19 particles with the Yukawa repulsion exp(−5r)/r in a periodic 3D cell

19 identical classical particles lie in a periodic cell of volume 19, which is a 2 : 2 : 1 box. They and their images interact by v(r) = exp(−5r)/r. Enclose e₀, the least value of the energy per particle e.

Bounds are rounded outwards (lower ones down, upper ones up). Gaps come from the printed bounds.

The edges are 3.362, 3.362, 1.681, and the wave exp(2πik·x) with indices (n₁ n₂ n₃) has k² = q/11.303, where q = n₁² + n₂² + 4n₃². Take Ewald's split v = s + w with s = ∫ exp(−τr²) exp(−6.25/τ) dτ/√(πτ) over τ > π, and let a hat denote the Fourier transform. Then e = b + ½ Σ s(r) + ½ Σ m ŵ(k). The first sum is over a particle's partners and images, averaged over particles, and the second over k ≠ 0, with m = |Σ exp(2πik·x)|²/361. The constant is b = [ŵ(0) − w(0)]/2 = 0.012788. Both sums are nonnegative, and a particle's own images give 2.48×10⁻⁶, so e₀ ≥ 0.01279.

A Bravais lattice fits if its reciprocal basis has integer indices with determinant ±19. The best found are:
basis | q | first three r (partners) | ½ Σ s | ½ Σ m ŵ | e, at most
(3 −2 0) (0 3 −1) (2 2 1) | 13, 13, 12 | 1.02 (2), 1.091 (6), 1.279 (4) | 0.006004 | 0.002950 | 0.02175
(3 −1 0) (0 3 −1) (1 3 1) | 10, 13, 14 | 0.973 (2), 1.047 (2), 1.109 (2) | 0.00703 | 0.00337 | 0.02319
(1 −3 0) (2 2 −1) (3 2 1) | 10, 12, 17 | 0.902 (2), 1.123 (2), 1.147 (2) | 0.00842 | 0.00361 | 0.02482
(2 −1 −1) (2 3 0) (3 −1 1) | 9, 13, 14 | 0.953 (2), 0.957 (2), 1.164 (2) | 0.00875 | 0.00397 | 0.02551
The best of 304 numerical descents is lower by 0.00025. A particle's nearest partners average 0.42 at 1.03, 2.53 at 1.06–1.07, 2.11 at 1.08–1.09, 3.79 at 1.11–1.14, 1.68 at 1.17–1.18 and 0.84 at 1.23, and its verified energy gives e₀ ≤ 0.02150.

Following Delsarte and Yudin, move a function g(x) = Σ g_k cos(2πk·x)/19 from the first sum to the second. Both stay nonnegative if g lies below s summed over images and g_k ≥ −ŵ(k), and the bound rises by [g₀ − g(0)]/2. Linear programs find g, and Taylor bounds on boxes prove the inequality. Gaps are relative to the 0.00871 between b and the upper bound. Unused waves have g_k = 0, so their ½ Σ m ŵ is dropped, which is listed for the best trial on the same scale. The relaxed (dual) optimum can give an unused wave an impossible m ≤ −0.002, and the first with k² < 5.5 is named.
q up to | waves | lower bound | gap | dropped | violated | seconds
4 | 14 | 0.01392 | 87% | 33% | m(1 0 1) = −0.31 | 0.2
8 | 50 | 0.01707 | 51% | 30% | m(2 1 1) = −0.073 | 0.2
13 | 102 | 0.01778 | 43% | 24% | m(4 1 1) = −0.11 | 0.2
26 | 300 | 0.02034 | 13% | under 0.1% | m(4 3 1) = −0.26 | 0.5
41 | 582 | 0.02059 | 10% | under 0.1% | m(7 0 0) = −0.16 | 1.4
54 | 862 | 0.02060 | 10% | under 0.1% | m(4 2 3) = −0.093 | 1.1
So 0.02060 ≤ e₀ ≤ 0.02150.

Some waves of the best certificate, with m averaged over those related by symmetry (uncertified; 0 means zero within the solvers' tolerance):
indices | number | q | k | ŵ | ŵ + g_k | m, relaxed | m, trial
(1 0 0) | 4 | 1 | 0.297 | 0.0457 | 0.0617 | 0 | 0.0001
(1 1 0) | 4 | 2 | 0.421 | 0.0308 | 0.0417 | 0 | 0.00032
(0 0 1) | 2 | 4 | 0.595 | 0.0145 | 0.0180 | 0 | 0.0028
(2 1 0) | 8 | 5 | 0.665 | 0.0101 | 0.0123 | 0 | 0.0024
(1 1 1) | 8 | 6 | 0.729 | 0.00706 | 0.00745 | 0 | 0.00063
(2 0 1) | 8 | 8 | 0.841 | 0.00351 | 0.00269 | 0 | 0.0011
(2 2 0) | 4 | 8 | 0.841 | 0.00351 | 0.00308 | 0 | 0.0090
(2 1 1) | 16 | 9 | 0.892 | 0.00250 | 0.00151 | 0 | 0.0030
(3 0 0) | 4 | 9 | 0.892 | 0.00250 | 0.00184 | 0 | 0.016
(3 1 0) | 8 | 10 | 0.941 | 0.00178 | 0.000995 | 0 | 0.017
(2 2 1) | 8 | 12 | 1.030 | 0.000914 | 0 | 0.046 | 0.012
(3 0 1) | 8 | 13 | 1.072 | 0.000658 | 0 | 0.15 | 0.059
(3 2 0) | 8 | 13 | 1.072 | 0.000658 | 0 | 0.11 | 0.038
(3 1 1) | 16 | 14 | 1.113 | 0.000475 | 0 | 0.36 | 0.44
(0 0 2) | 2 | 16 | 1.190 | 0.000249 | 0 | 0.58 | 1
(4 0 0) | 4 | 16 | 1.190 | 0.000249 | 0 | 0.038 | 0.0015
(1 0 2) | 8 | 17 | 1.226 | 0.000181 | 0 | 0.089 | 0.0001
(3 2 1) | 16 | 17 | 1.226 | 0.000181 | 0 | 0.068 | 0.020
(4 1 0) | 8 | 17 | 1.226 | 0.000181 | 0 | 0.074 | 0.0022
(1 1 2) | 8 | 18 | 1.262 | 0.000131 | 0 | 0.0021 | 0.00032
(3 3 0) | 4 | 18 | 1.262 | 0.000131 | 0 | 0.079 | 0.0059
Over all waves, and from unrounded values, the trial's ½ Σ (ŵ + g_k) m is 68% of the gap, with 13% from (2 1 0), and its pairs' s − g is the rest.

The infinite fcc crystal has e = 0.02063. That lies within the enclosure, so no frustration is proved.